Quantum bond vibrations in an acyclic C₁₄H₁₆ skeleton

In a Su–Schrieffer–Heeger model without Coulomb terms, 14 π electrons in all, each of spin ½, move on 14 carbon atoms, bonded along 1–2–3–4–5–6–7–8–9–10, 6–11–12–13–14. The one-electron matrix h has −t on each of the 13 bonds, and each t is the coordinate of its own untruncated oscillator, with the potential (t − 1)²/κ and the quantum ω. In units of an unstrained bond's hopping, κ = 0.5 and ω = 0.1. Enclose the ground energy E, counted from the free oscillators' zero-point energy.

Bounds are rounded outwards (lower ones down, upper ones up), and both terms of a bond's energy are rounded so as to lower it. The tables' gaps come from the printed numbers.

At t = 1, det(x + h) = (x² − x − 1)(x² + x − 1)(x¹⁰ − 10x⁸ + 34x⁶ − 46x⁴ + 21x² − 1). The occupied Hückel levels are −2.105, −1.706, −1.618, −1.344, −0.894, −0.618, −0.232, which give −17.034. A Lewis structure that doubles 1–2, 3–4, 5–6, 7–8, 9–10, 11–12, 13–14, at t = 1.5, gives E ≤ −7·2.5 = −17.5.

At any geometry the electrons' energy is at least −tr|X|, with X = h − μ, and tr|X| ≤ tr(A + XA⁻¹X)/2 for every matrix A > 0. That is quadratic in the t's, so H lies above a set of softened harmonic oscillators. For μ = 0 and a diagonal A, each atom adds −A/2. A bond gains −ct², with c the mean of 1/A on its two atoms, and its ground energy is −c/(1 − κc) + (ω/2)(√(1 − κc) − 1).
A = 1.9, as in McClelland's bound, gives E ≥ −14·0.95 − 13(0.7143 + 0.0071) = −22.6782. Better, take A = 1.4 on the three atoms with one bond, 1.9 on the ten atoms with two bonds and 2.3 on the one atom with three bonds:
three bonds of type 1–2: c = 165/266, 1 − κc = 367/532, energy −0.8992 − 0.0085
seven bonds of type 2–2: c = 10/19, 1 − κc = 14/19, energy −0.7143 − 0.0071
three bonds of type 2–3: c = 210/437, 1 − κc = 332/437, energy −0.6326 − 0.0065
So E ≥ −(3·1.4 + 10·1.9 + 1·2.3)/2 − 3·0.9077 − 7·0.7214 − 3·0.6391 = −22.4402.

From above, relaxing the bonds to t = 1 + κp, with p the bond order, moves the levels to −2.73, −2.26, −2.16, −1.79, −1.24, −0.95, −0.41, at an elastic cost of 3.043. From the unrounded levels, that determinant gives E ≤ −20.025, and mixing in states with one phonon and one electron–hole pair gives E ≤ −20.054 (20 ms). The unrounded levels' HOMO–LUMO gap goes from 0.463 to 0.820. The tables give upper minus lower bound relative to the upper bound's gain over Hückel, here 3.020. The choice A = |X|, with μ at the Fermi level, makes the inequality exact at one geometry. At the relaxed one its diagonal is 1.29, 1.83, 1.63, 1.74, 1.61, 2.00, 1.68, 1.68, 1.82, 1.31, 1.68, 1.68, 1.82, 1.31. The first two rows are worked above, and each later bound is a separate certificate with a full matrix A.
A | E ≥ | gap
a number | −22.6782 | 87%
by number of bonds | −22.4402 | 79%
|X| with every t ≈ 1.33 | −20.503 | 15%
|X| at the relaxed geometry | −20.187 | 4.4%
optimized (70 ms) | −20.184 | 4.3%

At the relaxed geometry the comparison potential touches the true one and is convex, so for classical nuclei that geometry is the global minimum (to 10⁻⁶ in energy). The optimized A leaves frequencies of 0.62, 0.66, 0.68, 0.68, 0.70, 0.72, 0.75, 0.82, 0.83, 0.85, 0.86, 0.86, 0.87 times ω. Against the determinant it loses 0.159, 1.9% of that in the potential's minimum and 98.1% in zero-point energy, while the phonon admixture gains 0.029. Uncertified:
bonds | Hückel p | relaxed t | mean t in the lower bound
1–2 | 0.85 | 1.45 | 1.44
2–3 | 0.51 | 1.22 | 1.22
3–4 | 0.72 | 1.39 | 1.38
4–5 | 0.58 | 1.26 | 1.27
5–6 | 0.64 | 1.36 | 1.34
6–7, 6–11 | 0.48 | 1.21 | 1.22
7–8, 11–12 | 0.77 | 1.41 | 1.40
8–9, 12–13 | 0.49 | 1.21 | 1.21
9–10, 13–14 | 0.87 | 1.45 | 1.45

one change | range of relaxed t | E ≥, relaxed A | E ≥, optimized A | E ≤ | gap
ω = 0.03 | as above | −20.074 | −20.074 | −20.034 | 1.3%
ω = 0.3 | as above | −20.510 | −20.484 | −20.106 | 12%
ω = 0.5 | as above | −20.833 | −20.769 | −20.150 | 20%
ω = 1 | as above | −21.640 | −21.430 | −20.236 | 37%
κ = 0.1 | 1.05 to 1.09 | −17.664 | −17.664 | −17.631 | 5.5%
κ = 0.2 | 1.09 to 1.18 | −18.294 | −18.293 | −18.232 | 5.1%
κ = 0.3 | 1.13 to 1.27 | −18.924 | −18.922 | −18.836 | 4.8%
κ = 1.2 | 1.40 to 2.13 | −24.664 | −24.660 | −24.431 | 3.1%
κ = 1.5 | 1.46 to 2.43 | −26.616 | −26.612 | −26.358 | 2.7%